Levels of a sum of two powers, bounded by its classical partition function

In the continuum in three dimensions, H = −∇² + V(r) (ħ = 1, mass ½), with V(r) = r^(3/2) + 0.2√r. Bound the lowest level E for ℓ = 0, 1, 2, 3, 7, 8 and 10, from integrals of the Boltzmann factor e^(−tV). Errors, in brackets, are relative to the kinetic energy.

Bounds are rounded outwards (lower ones down, upper ones up). Errors come from the printed numbers, unless stated otherwise.

Dividing out r^ℓ makes each of these levels a ground state in D = 3 + 2ℓ dimensions. There the classical partition function is Z = cJ/t^(D/2), with J = ∫r^(D−1) e^(−tV) dr and c = 2^(1−D)/Γ(D/2). Golden–Thompson gives e^(−tE) ≤ Z for every t (Symanzik's bound). One can instead bound the kinetic energy by the density's entropy (log-Sobolev), and then use Gibbs' variational principle. That raises the bound to E ≥ (D ln(e/2) − ln Z)/t, which is exact for an oscillator. For comparison, Hardy's inequality gives E ≥ min[V + 0.25(D − 2)²/r²]. From above, ψ = e^(−tV/2) has the energy ⟨V⟩ + 0.25t²⟨V′²⟩, where V′ = 0.1/√r + 1.5√r. Integrals are enclosed in interval arithmetic, and errors are measured from the middle of a validated node count's interval.

For ℓ = 0, D = 3, c = 1/(2√π) and 2.9279 < E < 2.9280, with a kinetic energy near 1.19.
- Hardy's inequality gives the minimum of V + 0.25/r², at r ≈ 0.71, so E ≥ 1.26 (140%).
- Symanzik, at t = 1.6: J ≈ 0.1886 and ln Z ≈ −3.639, so E ≥ 2.27 (55%).
- Log-Sobolev, at t = 1.26: J ≈ 0.31882, so tE is at least about 0.9206 + 2.7553, and E ≥ 2.917 (0.92%). Numerically, Gibbs' step causes 79% of the unrounded error.
- The trial state, at t = 1.2: ⟨V⟩ ≈ 1.8136 and ⟨V′²⟩ ≈ 3.21539, so E ≤ 2.972 (3.7%).

The log-Sobolev bound in the other sectors:
ℓ | c | t | J | ln Z | lower
1 | 1/(12√π) | 1.35 | 0.47968 | −4.5422 | 4.501 (0.57%)
2 | 1/(120√π) | 1.4 | 1.3589 | −6.2308 | 5.984 (0.45%)
3 | 1/(1680√π) | 1.46 | 5.2298 | −8.0475 | 7.403 (0.34%)
7 | 1/(518918400√π) | 1.6 | 14110.9 | −15.07995 | 12.6852 (0.18%)
8 | 1/(17643225600√π) | 1.62 | 162410 | −16.75115 | 13.9391 (0.16%)
10 | 1/(28158588057600√π) | 1.67 | 2.73755×10⁷ | −20.31355 | 16.3899 (0.13%)

The other two lower bounds, the trial state's upper bound, and the true level with its uncertified kinetic energy:
ℓ | Hardy | Symanzik | trial state | E between | ⟨T⟩
1 | 3.03 (80%) | 3.49 (55%) | 4.552 (2.2%) | 4.5115 and 4.5116 | 1.86
2 | 4.61 (56%) | 4.64 (54%) | 6.031 (1.4%) | 5.9952 and 5.9953 | 2.49
3 | 6.09 (43%) | 5.73 (54%) | 7.448 (1.1%) | 7.4136 and 7.4137 | 3.09
7 | 11.50 (22%) | 9.80 (54%) | 12.726 (0.59%) | 12.69472 and 12.69473 | 5.33
8 | 12.77 (20%) | 10.77 (54%) | 13.980 (0.54%) | 13.94836 and 13.94837 | 5.87
10 | 15.26 (16%) | 12.65 (54%) | 16.429 (0.43%) | 16.39900 and 16.39901 | 6.91

Hardy beats Symanzik for ℓ = 3, 7, 8 and 10, but never beats log-Sobolev here.